How much charge puts SiH¹⁴⁺'s 3dδ level at −12.5?

An electron in ℝ³ has H = −½Δ − λ(14/r_A + 1/r_B) in atomic units, with A and B fixed 0.2 apart. 3dδ is the lowest level with axial angular momentum 2. We enclose the coupling λ at which its energy is −12.5.

Bounds are rounded outwards (lower ones down, upper ones up), and the denominator ⟨P·WP⟩ is rounded down. Gaps come from the printed bounds.

Put ξ = (r_A+r_B)/0.2, η = (r_B−r_A)/0.2 and ψ = (x+iy)²e^(−0.5ξ)P(ξ,η), with AB along z. Times 2r_Ar_B, the equation becomes LP = λWP, with W = 3ξ + 2.6η ≥ 0.4 and
LP = −(ξ²−1)(P_ξξ − P_ξ) − 6ξ(P_ξ − 0.5P) − (1−η²)(P_ηη − 0.25P) + 6ηP_η.
L is symmetric for the weight [(ξ²−1)(1−η²)]²e^(−ξ), under which ξ and η are independent, with ⟨ξ⟩ = 37/7, ⟨η²⟩ = 1/7, ⟨η⁴⟩ = 1/21, ⟨η⁶⟩ = 5/231, ⟨η⁸⟩ = 5/429 and ⟨η¹⁰⟩ = 1/143.

λ is the lowest eigenvalue of this problem, and Temple's bound needs a floor ρ under the second. The values of 1/λ are the eigenvalues of the attraction relative to −½Δ + 12.5. For one charge Z they are (1/5)Z times 1/3 (once), 1/4, 1/5, …, from hydrogen's levels at m = 2. By Weyl's inequality, the sum's second is at most A's second plus B's first. So 1/λ₂ ≤ (14/5)(1/4) + (1/5)(1/3), and ρ = 30/23 will do. Adding the two top ones already gives λ ≥ 1.

L acts as
L(1) = 0.25 + 3ξ − 0.25η²,
L(η) = 6.25η + 3ξη − 0.25η³,
L(η²) = −2 + 14.25η² + 3ξη² − 0.25η⁴,
L(η³) = −6η + 24.25η³ + 3ξη³ − 0.25η⁵,
so P = 37 + 16η + 4η² + η³ has LP = 1.25 + 111ξ + 94η + 48ξη + 47.75η² + 12ξη² + 20.25η³ + 3ξη³ − η⁴ − 0.25η⁵ and WP = 111ξ + 96.2η + 48ξη + 41.6η² + 12ξη² + 10.4η³ + 3ξη³ + 2.6η⁴.
Then ⟨P·LP⟩/⟨P·WP⟩ ≈ 23537.18/23460.69, the mean, is between 1.00326 and 1.00327, so λ ≤ 1.00327. The residual f = LP − WP is
1.25 − 2.2η + 6.15η² + 9.85η³ − 3.6η⁴ − 0.25η⁵.
Averaged over η, f² is about 5.02, and its exact coefficients give ⟨f²⟩ ≤ 5.02. The variance is at most ⟨f²/W⟩/⟨P·WP⟩, and W ≥ 0.4 puts that under 5.02/(0.4×23460.69) ≤ 0.000535. Temple's bound, mean − variance/(ρ − mean), is λ ≥ 1.00326 − 0.000535/(30/23 − 1.00327) ≥ 1.0014.

Goerisch's device recovers what W ≥ 0.4 wastes: for any polynomial w, ⟨f²/W⟩ ≤ 2⟨fw⟩ − ⟨Ww²⟩ + ⟨(f−Ww)²⟩/0.4. From 12.6 at w = 0, the best w of degrees (0,1) in ξ and η gives 4.16 (λ ≥ 1.00267), (1,2) gives 1.88 (λ ≥ 1.00299), (1,4) gives 0.758 (λ ≥ 1.00315), (2,6) gives 0.486 (λ ≥ 1.00319) and (4,8) gives 0.382 (λ ≥ 1.00320).

At w = 0, dropping any term but the 37 from 37 + 16η + 4η² + η³ leaves [0.45, 1.02] without 16η, [0.973, 1.004] without 4η² and [1.0009, 1.0033] without η³.

Lehmann's method maximizes Temple's bound over all P of given degrees in ξ and η, still with ρ = 30/23. The small w has the same degrees as P, and the large w, which the gap refers to, one more in ξ and two more in η. Each row raises whichever degree turns out to help more.
degrees | λ ≥ (small w) | λ ≥ (large w) | λ ≤ | gap/λ | time
(0,0) | 0.475 | 0.975 | 1.014 | 3.9% | 2 ms
(0,1) | 0.9844 | 1.0019 | 1.0035 | 0.16% | 3 ms
(0,2) | 1.002724 | 1.003183 | 1.003260 | 0.0077% | 4 ms
(1,2) | 1.003091 | 1.003225 | 1.003256 | 0.0031% | 10 ms
(1,3) | 1.003207 | 1.003238 | 1.003254 | 0.0016% | 20 ms
(2,3) | 1.0032385 | 1.0032479 | 1.0032531 | 0.00052% | 40 ms
(3,3) | 1.0032470 | 1.0032509 | 1.0032530 | 0.00021% | 90 ms
(4,3) | 1.00324983 | 1.00325209 | 1.00325296 | 8.7×10⁻⁵% | 0.2 s
(5,3) | 1.00325084 | 1.00325252 | 1.00325295 | 4.3×10⁻⁵% | 0.3 s

By scaling, charges 14 and 1 at the distance 0.2λ have the energy (−12.5)/λ². By the virial theorem, distance times energy falls as they part, so SiH¹⁴⁺ at 0.2 has 3dδ above (−12.5)/1.003252 ≥ −12.46.